A donor with three different masses

The masses along x, y and z are 1, 2.5 and 4. In effective atomic units H = ½p_x² + 0.2p_y² + 0.125p_z² − 1/r. Enclose E, the second level with odd parity under x → −x, odd parity under y → −y and odd parity under z → −z, in the 3D continuum.

Bounds are rounded outwards (lower ones down, upper ones up). Gaps and percentages come from the printed numbers.

Lowering every inverse mass to 0.25 leaves a Coulomb level with n = 5, so E ≥ −1/(2·0.25·5²) ≥ −0.08000.

To prove E ≥ ε, show that H − ε has at most one negative eigenvalue. For a share t of the kinetic energy, write H − ε = [t(p² + λ²)/2 − 1/r] + W. The bracket is diagonal in the Sturmians, which are Coulomb functions with the common exponent λ and ⟨1/r⟩ = 1. Its entries are tλn − 1, with n = radial nodes + ℓ + 1, so only the first few are negative. W is a sum of squares ‖Xψ‖². Projecting each Xψ on a few Sturmians can only lower it, and leaves a finite matrix (Bazley–Fox).

Take t = 0.25, λ = 0.65 and ε = −0.05282, so that W = 0.375p_x² + 0.075p_y² + 0.0000075. Drop the last term, which is positive. Let c₁ to c₅ be ψ's coefficients on (nℓ, abs(m)) = (4f, 2), (5f, 2), (6f, 2), (6h, 4), (6h, 2). The bracket is nonnegative on all others, and on these it gives
  −0.35c₁² − 0.1875c₂² − 0.025c₃² − 0.025c₄² − 0.025c₅².
Projected on n ≤ 5, the term in p_x² adds
  0.3064(c₁ + (5√2/44)c₂ − (1/11)c₃ − (7√15/44)c₄ + (7√5/44)c₅)²
  + 0.1662(c₂ + (√2/3)c₃ + (√30/30)c₄ − (√10/30)c₅)²
  + 0.1219(c₃)²
  + 0.1219(c₄)²
  + 0.1219(c₅)².
The term in p_y² adds
  0.06129(c₁ + (5√2/44)c₂ − (1/11)c₃ + (7√15/44)c₄ + (7√5/44)c₅)²
  + 0.03324(c₂ + (√2/3)c₃ − (√30/30)c₄ − (√10/30)c₅)²
  + 0.02438(c₃)²
  + 0.02438(c₄)²
  + 0.02438(c₅)².
The sum has the diagonal 0.0177, 0.0214, 0.169, 0.268, 0.170. Eliminating c₅ down to c₁ gives the pivots 0.170, 0.249, 0.165, −0.026, 0.025. With only one negative pivot, E ≥ −0.05282.

Now every square is projected on n ≤ N + 1 and ℓ ≤ max ℓ + 1. The upper bound is Rayleigh–Ritz's on n ≤ N, with its own λ, and both are checked in interval arithmetic.
N | max ℓ | functions | λ | t | lower | upper | gap/binding | seconds, given λ
5 | 4 | 2 | 0.6 | 0.25 | −0.0467 | −0.0362 | 0.25 | 0.07
6 | 5 | 5 | 0.6 | 0.24 | −0.0446 | −0.0375 | 0.17 | 0.07
8 | 7 | 14 | 0.6 | 0.23 | −0.04186 | −0.04071 | 0.028 | 0.09
10 | 9 | 30 | 0.6 | 0.23 | −0.041442 | −0.041287 | 0.0037 | 0.08
13 | 12 | 70 | 0.6 | 0.22 | −0.0413820 | −0.0413741 | 1.9e-4 | 0.1
17 | 13 | 154 | 0.6 | 0.22 | −0.04137847 | −0.04137776 | 1.7e-5 | 0.2
23 | 15 | 336 | 0.8 | 0.12 | −0.041378156 | −0.041378107 | 1.2e-6 | 0.5
31 | 18 | 672 | 0.6 | 0.22 | −0.0413781366 | −0.0413781323 | 1.0e-7 | 2
The binding energy obeys 0.0413781323 ≤ −E ≤ 0.0413781366, and relative gaps use its lower end. The earlier lower bounds fall short of the best upper one by 93% (heaviest mass) and 28% (the worked projection).

At N = 17 and ε = −0.04137847, W = 0.39p_x² + 0.09p_y² + 0.015p_z² + 0.00177847. Without the term in p_x², the bound is −0.071; without p_y², the bound is −0.0493; without p_z², the bound is −0.0430.

Keeping only the lowest angular momenta, at N = 17 and the same λ, with t searched afresh:
max ℓ | its weight in ψ at N = 31 (uncertified) | lower | upper
3 | 0.8738 | −0.0451 | −0.0363
5 | 0.1090 | −0.04225 | −0.0403
7 | 0.0150 | −0.04149 | −0.04120
9 | 0.0019 | −0.041390 | −0.041355
11 | 2.1e-4 | −0.0413797 | −0.0413754

The best Ritz function's moments (uncertified) are ⟨1/r⟩ ≈ 0.0828, ⟨x²⟩ ≈ 109, ⟨y²⟩ ≈ 74.6, ⟨z²⟩ ≈ 71.9, ⟨p_x²⟩ ≈ 0.0336, ⟨p_y²⟩ ≈ 0.0625 and ⟨p_z²⟩ ≈ 0.0967.

Other levels, bounded the same way:
sector | level | lower | upper | level − E ≥ | ≤
even in x, even in y, even in z | 1 | −1.02811 | −1.02799 | −0.98674 | −0.98661
even in x, even in y, odd in z | 1 | −0.326636 | −0.326631 | −0.285258 | −0.285252
even in x, odd in y, even in z | 1 | −0.275270 | −0.275267 | −0.233892 | −0.233888
odd in x, odd in y, odd in z | 1 | −0.062772 | −0.062770 | −0.021394 | −0.021391

Varying the mass along z:
mass along z | binding at least | at most
1.2 | 0.028434 | 0.028435
2.8 | 0.037223 | 0.037224
4 | 0.041378 | 0.041379
5.6 | 0.045583 | 0.045585